Ising model on the checkerboard lattice, with J₁, J₂, J₄, W and h

The infinite checkerboard lattice consists of the integer points (x, y) with x + y odd, with metric R² = x² + y². Only symmetries that also keep the grid of points with x and y both even count. Each site has a spin σ = ±1, and H = Σ J σᵢσⱼ + Σ W σᵢσⱼσₖ − Σ h σᵢ, counting each pair once, with couplings labelled by symmetry class. W acts on every image of the right triangle (−1,0), (1,0), (0,1) (2 per site).

class | R² | example | pairs per site
1 | 2 | (1,0) to (0,1) | 2
2 | 4 | (−1,0) to (1,0) | 1
4 | 10 | (3,0) to (0,1) | 4

Bound the ground-state energy per site, E₀, for (J₁, J₂, J₄, W, h) = (−5, 3, 2, −1, 3), (4, 4, 1, 1, 20), (4, 1, −1, 1, 1), (−3, 2, 1, −1, 3) and (5, 1, −1, 1, 10).

With spatial averages M = ⟨σ⟩, C = ⟨σᵢσⱼ⟩ and T = ⟨σᵢσⱼσₖ⟩, the energy per site is E = 2J₁C₁ + J₂C₂ + 4J₄C₄ + 2WT − hM. An inequality that holds in every state of a small cluster can be averaged over all the cluster's symmetry images. That makes it a linear constraint on these moments in any configuration, periodic or not. Below, a, b, c, … are the values on a cluster's sites, in order, and brackets give the classes of their pairs. Each step adds a constraint that the last optimum violates, and minimizes E again. The steps were picked from a wider search, with the final certificate known.

For (−5, 3, 2, −1, 3), E = −3M − 10C₁ + 3C₂ + 8C₄ − 2T. Term by term, E ≥ −26 at the moments (M, C₁, C₂, C₄, T) = (1, 1, −1, −1, 1).
On the pair a (3,0), b (0,1) [in class 4], L₁ = ⟨(1−a)(1−b)⟩ = 1 − 2M + C₄ ≥ 0. It was −2 at the last optimum; now linear programming gives E ≥ −23 at (0, 1, −1, −1, 1).
On the right triangle a (−1,0), b (1,0), c (0,1) [ac, bc in class 1; ab in 2], ⟨(a+b−c)²⟩ = 3 − 4C₁ + 2C₂ ≥ 1, as the sum is odd, so L₂ = 1 − 2C₁ + C₂ ≥ 0. It was −2; now E ≥ −17 at (0, 1, 1, −1, 1).
On (1,0), (3,0), (0,1) [ac in 1; ab in 2; bc in 4], (b+c−a)² ≥ 1 gives L₃ = 1 − C₁ − C₂ + C₄ ≥ 0. It was −2; now E ≥ −43/3 at (0, 1/3, −1/3, −1, 1).
On (0,−1), (3,0), (0,1) [ac in 2; ab, bc in 4], (a+b+c)² ≥ 1 gives L₄ = 1 + C₂ + 2C₄ ≥ 0. It was −4/3; now E ≥ −47/4 at (1/4, 1/2, 0, −1/2, 1).
On (−1,0), (1,0), (0,1) [ac, bc in 1; ab in 2; abc in T], L₅ = ⟨(1+a)(1+b)(1−c)⟩ = 1 + M − 2C₁ + C₂ − T ≥ 0. It was −3/4; now E ≥ −41/4 at (1/4, 1/2, 0, −1/2, 1/4).
On a (0,−1), b (1,0), c (3,0), d (0,1) [ab, bd in 1; ad, bc in 2; ac, cd in 4], ⟨(a−b+c+d−1)²⟩ = 5 − 4M − 4C₁ + 4C₄ ≥ 1, so L₆ = 1 − M − C₁ + C₄ ≥ 0. It was −1/4; now E ≥ −9 at (0, 1/2, 0, −1/2, 0).
The certificate is E + 9 = (1/4)L₂ + (1/2)L₃ + (5/4)L₄ + 2L₅ + 5L₆, in which no term is negative. From above, a search of periodic cells suggests σ = −1 only where x − y ≡ 1, 3 mod 8 (8-site cell). Per cell 4 of 16, 4 of 8 and 24 of 32 pairs are antiparallel, which matches the optimum, so E₀ = −9.
Relative to the ordering energy (a uniformly random configuration’s energy minus this one’s), 9, the gap went 189%, 156%, 89%, 59%, 31%, 14%, 0, and dropping one constraint reopens it to 2.2% (L₂), 11% (L₃), 22% (L₄), 22% (L₅) or 14% (L₆). For general couplings the multipliers are (J₂ + 10W − 3J₁ − 2J₄ − h)/4 on L₂, (2J₄ + 2W − J₁ − J₂ − h)/2 on L₃, (J₁ + J₂ + 6J₄ + 2W − h)/4 on L₄, −2W on L₅ and h − 2W on L₆. Varying h alone, the proof holds for −2 ≤ h ≤ 4. Above 4 the structure is beaten by σ = −1 only where x − y ≡ 0 mod 3 (6-site cell), with moments (1/3, 1/3, −1/3, −1/3, 1/3).

For (4, 4, 1, 1, 20), E = −20M + 8C₁ + 4C₂ + 4C₄ + 2T. With L₁ to L₆, E ≥ −30 at (1, −1, −1, 1, −1).
On (1,0), (0,1) [in class 1], L₇ = ⟨(1−a)(1−b)⟩ = 1 − 2M + C₁ ≥ 0. It was −2; now E ≥ −16 at (1/2, 0, −1, 0, −1).
On (−1,0), (1,0) [in class 2], L₈ = ⟨(1−a)(1−b)⟩ = 1 − 2M + C₂ ≥ 0. It was −1; now E ≥ −14 at (1/3, −1/3, −1/3, −1/3, −1).
On the square a (0,−1), b (−1,0), c (1,0), d (0,1) [ab, ac, bd, cd in 1; ad, bc in 2], ⟨(a+b+c+d−1)²⟩ = 5 − 8M + 8C₁ + 4C₂ ≥ 1, so L₉ = 1 − 2M + 2C₁ + C₂ ≥ 0. It was −2/3; now E ≥ −12 at (1/2, 0, 0, 0, −1).
On (−1,0), (1,0), (0,1) [ab in class 2; abc in T], ⟨(1−a)(1+b)(1−c) + (1+a)(1−b)(1−c)⟩ = 2 − 2M − 2C₂ + 2T, so L₁₀ = 1 − M − C₂ + T ≥ 0. It was −1/2; now E ≥ −34/3 at (1/3, 0, −1/3, −1/3, −1).
On the sites of L₅, L₁₁ = ⟨(1−a)(1−b)(1+c)⟩ = 1 − M − 2C₁ + C₂ + T ≥ 0. It was −2/3; now E ≥ −11 at (1/2, 0, 0, 0, −1/2).
The certificate is E + 11 = 4L₁ + (1/2)L₇ + (9/2)L₉ + (5/4)L₁₀ + (3/4)L₁₁. Take σ = −1 only at (1,0), with periods (2,2), (2,−2) (4-site √2×√2 cell). Per cell 4 of 8, 2 of 4 and 8 of 16 pairs are antiparallel, which matches the optimum, so E₀ = −11.
Relative to the ordering energy, 11, the gap went 173%, 45%, 27%, 9.1%, 3.0%, 0, and dropping one constraint reopens it to 18% (L₁), 27% (L₉), 6.5% (L₁₀) or 3.0% (L₁₁). Dropping just L₇ costs nothing. As C₂ = −(1/2)L₇ + (1/2)L₉ − (1/4)L₁₀ + (1/4)L₁₁, any configuration within ε of E₀ has −ε ≤ C₂ ≤ (1/3)ε.

For (4, 1, −1, 1, 1), E = −M + 8C₁ + C₂ − 4C₄ + 2T. With L₁ to L₁₁, E ≥ −14 at (−1, −1, −1, 1, −1).
On the sites of L₄, (a−b+c)² ≥ 1 gives L₁₂ = 1 + C₂ − 2C₄ ≥ 0. It was −2; now E ≥ −12 at (−1/3, −1, 1/3, 2/3, −1).
On the sites of L₃, (a−b+c)² ≥ 1 gives L₁₃ = 1 + C₁ − C₂ − C₄ ≥ 0. It was −1; now E ≥ −11 at (−2/3, −1, −1/3, 1/3, −1).
On the sites of L₂, (a+b+c)² ≥ 1 gives L₁₄ = 1 + 2C₁ + C₂ ≥ 0. It was −4/3; now E ≥ −8 at (0, −1/2, 0, 1/2, −1).
On the sites of L₅, L₁₅ = ⟨(1+a)(1+b)(1+c)⟩ = 1 + 3M + 2C₁ + C₂ + T ≥ 0. It was −1; now E ≥ −89/13 at (2/13, −5/13, 1/13, 7/13, −10/13).
On the square a (0,−1), b (−1,0), c (1,0), d (0,1), add these lines, whose means follow the arrows:
  a + b + c + d → 4M
  2(ab + ac + bd + cd) → 8C₁
  2(ad + bc) → 4C₂
  3(abc + abd + acd + bcd) → 12T
Over 2⁴ states the least sum is −4, so L₁₆ = 1 + M + 2C₁ + C₂ + 3T ≥ 0. It was −24/13; now E ≥ −6 at (0, −1/2, 0, 1/2, 0).
The certificate is E + 6 = (5/3)L₉ + (3/4)L₁₂ + (5/2)L₁₃ + (5/8)L₁₅ + (11/24)L₁₆. Take σ = −1 only where 3x + y ≡ 1, 3 mod 8 (8-site cell). Per cell 12 of 16, 4 of 8 and 8 of 32 pairs are antiparallel, which matches the optimum, so E₀ = −6.
Relative to the ordering energy, 6, the gap went 133%, 100%, 83%, 33%, 14%, 0, and dropping one constraint reopens it to 6.9% (L₉), 17% (L₁₂), 83% (L₁₃) or 14% (L₁₆). Dropping just L₁₅ costs nothing. The simpler choice of σ = −1 only where y ≡ 0 mod 3 (6-site cell) has moments (1/3, −1/3, 1/3, 1/3, −1/3), so the certificate's nonzero terms are L₁₂ = 2/3 and L₁₅ = 4/3, and it lies (3/4)·(2/3) + (5/8)·(4/3) = 4/3 above the lower bound.

For (−3, 2, 1, −1, 3), E = −3M − 6C₁ + 2C₂ + 4C₄ − 2T. With L₁ to L₁₆, E ≥ −29/5 at (1/5, 1/5, 1/5, −3/5, 1).
On the sites of L₁₆, add:
  −(a + b + c + d) → −4M
  2(ab + ac + bd + cd) → 8C₁
  2(ad + bc) → 4C₂
  −3(abc + abd + acd + bcd) → −12T
Over 2⁴ states the least sum is −4, so L₁₇ = 1 − M + 2C₁ + C₂ − 3T ≥ 0. It was −8/5; now E ≥ −17/3 at (1/3, 1/3, −1/3, −1/3, 1/3).
The certificate is E + 17/3 = (1/2)L₂ + (1/6)L₄ + L₅ + (11/3)L₆ + (1/3)L₁₇. Take σ = −1 only where x − y ≡ 0 mod 3 (6-site cell). Per cell 4 of 12, 4 of 6 and 16 of 24 pairs are antiparallel, which matches the optimum, so E₀ = −17/3.
Relative to the ordering energy, 17/3, the gap went 2.4%, 0, and dropping one constraint reopens it to 5.9% (L₄), 12% (L₅), 10% (L₆) or 2.4% (L₁₇). Dropping just L₂ costs nothing. For general couplings the multipliers are (2J₂ − 4J₄ + 2W + h)/2 on L₂, (2J₁ + 2J₂ + 8J₄ + 2W − h)/6 on L₄, (2J₄ − J₁ − J₂ − 2W − h)/2 on L₅, (4J₄ + h − 2J₁ − 2J₂ − 2W)/3 on L₆ and (J₁ + J₂ − 2J₄ − 2W + h)/6 on L₁₇. Varying h alone, the proof holds for 2 ≤ h ≤ 4. Above 4 the structure is beaten by σ = +1 everywhere, with moments (1, 1, 1, 1, 1).

For (5, 1, −1, 1, 10), E = −10M + 10C₁ + C₂ − 4C₄ + 2T. With L₁ to L₁₇, E ≥ −9 at (2/5, −1/5, 1/5, 3/5, −2/5).
On the sites of L₆, ⟨(a+b−c+d−1)²⟩ = 5 − 4M + 4C₁ − 4C₄ ≥ 1, so L₁₈ = 1 − M + C₁ − C₄ ≥ 0. It was −1/5; now E ≥ −25/3 at (1/3, −1/3, 1/3, 1/3, −1/3).
The certificate is E + 25/3 = (25/9)L₉ + (4/3)L₁₀ + (2/3)L₁₃ + (2/9)L₁₆ + (10/3)L₁₈. Take σ = −1 only where y ≡ 0 mod 3 (6-site cell). Per cell 8 of 12, 2 of 6 and 8 of 24 pairs are antiparallel, which matches the optimum, so E₀ = −25/3.
Relative to the ordering energy, 25/3, the gap went 8.0%, 0, and dropping one constraint reopens it to 4.8% (L₉), 8.0% (L₁₃), 4.6% (L₁₆) or 8.0% (L₁₈). Dropping just L₁₀ costs nothing. As M = 1/3 − (1/9)L₉ − (1/3)L₁₀ + (1/3)L₁₃ + (1/9)L₁₆ − (1/3)L₁₈, any configuration within ε of E₀ has 1/3 − (1/4)ε ≤ M ≤ 1/3 + (1/2)ε.

The searches whose results were kept took 0.7 s.